A one-dimensional mixture of one Bose gas and two Fermi gases with contact repulsion

Spinless particles fill an infinite line, with ħ = 1, total density 1 and pair potentials λc δ(x − x′). We bound the ground-state energy per particle, E, at λ = 0.05, 0.2, 1 and 5.

Species | Density | Mass | c with A | c with B | c with C
A (boson) | 0.1 | 1 | 4 | 4 | 2
B (fermion) | 0.4 | 1 | 4 | – | 2
C (fermion) | 0.5 | 1 | 2 | 2 | –

Bounds on E and e(γ) are rounded outwards (lower ones down, upper ones up). Gaps come from the printed numbers.

A Lieb–Liniger gas of density n, inverse mass μ and coupling g has the energy density μn³e(γ)/2, with γ = g/(μn). Here e rises from γ at weak coupling to π²/3, and is enclosed from its integral equation, at the unrounded γ. The lowest state of any symmetry is bosonic, so this is a lower bound for any set of species that share μ and g. Split H into such pieces, where the μ's of those that hold a species add to at most its 1/mass, and the g's of those that hold a pair to at most its λc. The pieces' energies add to a lower bound. Like fermions never meet, so their coupling counts as ∞.

λ | Piece | n | μ | g | γ | e(γ) ≥ | Energy
0.05 | ABC | 1 | 0.031 | 0.1 | 3.23 | 1.409 | 0.02184
0.05 | AB | 0.5 | 0.019 | 0.1 | 10.5 | 2.346 | 0.00279
0.05 | B | 0.4 | 0.95 | ∞ | ∞ | 3.289 | 0.09999
0.05 | C | 0.5 | 0.969 | ∞ | ∞ | 3.289 | 0.19919
So E ≥ 0.3238.
0.2 | ABC | 1 | 0.12 | 0.4 | 3.33 | 1.435 | 0.0861
0.2 | AB | 0.5 | 0.076 | 0.4 | 10.5 | 2.346 | 0.0111
0.2 | B | 0.4 | 0.804 | ∞ | ∞ | 3.289 | 0.0846
0.2 | C | 0.5 | 0.88 | ∞ | ∞ | 3.289 | 0.1809
So E ≥ 0.362.
1 | ABC | 1 | 0.61 | 2 | 3.28 | 1.422 | 0.4337
1 | AB | 0.5 | 0.38 | 2 | 10.5 | 2.346 | 0.0557
1 | B | 0.4 | 0.01 | ∞ | ∞ | 3.289 | 0.0011
1 | C | 0.5 | 0.39 | ∞ | ∞ | 3.289 | 0.0802
So E ≥ 0.570.
5 | ABC | 1 | 1 | 10 | 10.0 | 2.310 | 1.155
So E ≥ 1.15. Unused coupling: AA 10, AB 10.

From above, a group of species shares one Lieb–Liniger wavefunction, with μ averaged over its particles and g over its pairs. Groups that overlap are independent, and add the mean field λc n n′ for each two of their species. Separate domains divide the line; n is then the density inside one, and its energy is weighted by its share.

λ | Group | Domain (share) | n | μ | g | γ | e(γ) ≤ | Energy
0.05 | A | 1 (1) | 0.1 | 1 | 0.2 | 2.00 | 1.051 | 0.00053
0.05 | B | 1 (1) | 0.4 | 1 | ∞ | ∞ | 3.290 | 0.10528
0.05 | C | 1 (1) | 0.5 | 1 | ∞ | ∞ | 3.290 | 0.20563
Mean field adds 0.03300, so E ≤ 0.3445.
0.2 | A | 1 (1) | 0.1 | 1 | 0.8 | 8.00 | 2.147 | 0.0011
0.2 | B | 1 (1) | 0.4 | 1 | ∞ | ∞ | 3.290 | 0.1053
0.2 | C | 1 (1) | 0.5 | 1 | ∞ | ∞ | 3.290 | 0.2056
Mean field adds 0.1320, so E ≤ 0.444.
1 | A | 1 (0.09) | 10/9 | 1 | 4 | 3.60 | 1.499 | 0.0925
1 | B | 2 (0.91) | 40/91 | 1 | ∞ | ∞ | 3.290 | 0.1271
1 | C | 2 (0.91) | 50/91 | 1 | ∞ | ∞ | 3.290 | 0.2483
Mean field adds 0.4396, so E ≤ 0.908.
5 | A | 1 (0.09) | 10/9 | 1 | 20 | 18.0 | 2.672 | 0.165
5 | BC | 2 (0.91) | 90/91 | 1 | ∞ | ∞ | 3.290 | 1.448
So E ≤ 1.62.

Method | λ = 0.05 | λ = 0.2 | λ = 1 | λ = 5
E ≥, pieces of one species (0.02 s per λ) | 0.3114 | 0.311 | 0.312 | 0.31
E ≥, pieces of up to two species (0.05 s) | 0.3199 | 0.347 | 0.491 | 0.87
E ≥, pieces of up to three species (0.06 s) | 0.3238 | 0.362 | 0.570 | 1.15
E ≤, all independent | 0.3445 | 0.444 | 0.973 | 3.62
E ≤, one group | 1.6450 | 1.645 | 1.645 | 1.65
E ≤, all apart | 1.2948 | 1.380 | 1.520 | 1.62
E ≤, best grouping | 0.3445 | 0.444 | 0.908 | 1.62
best gap/upper bound | 6.0% | 18% | 37% | 29%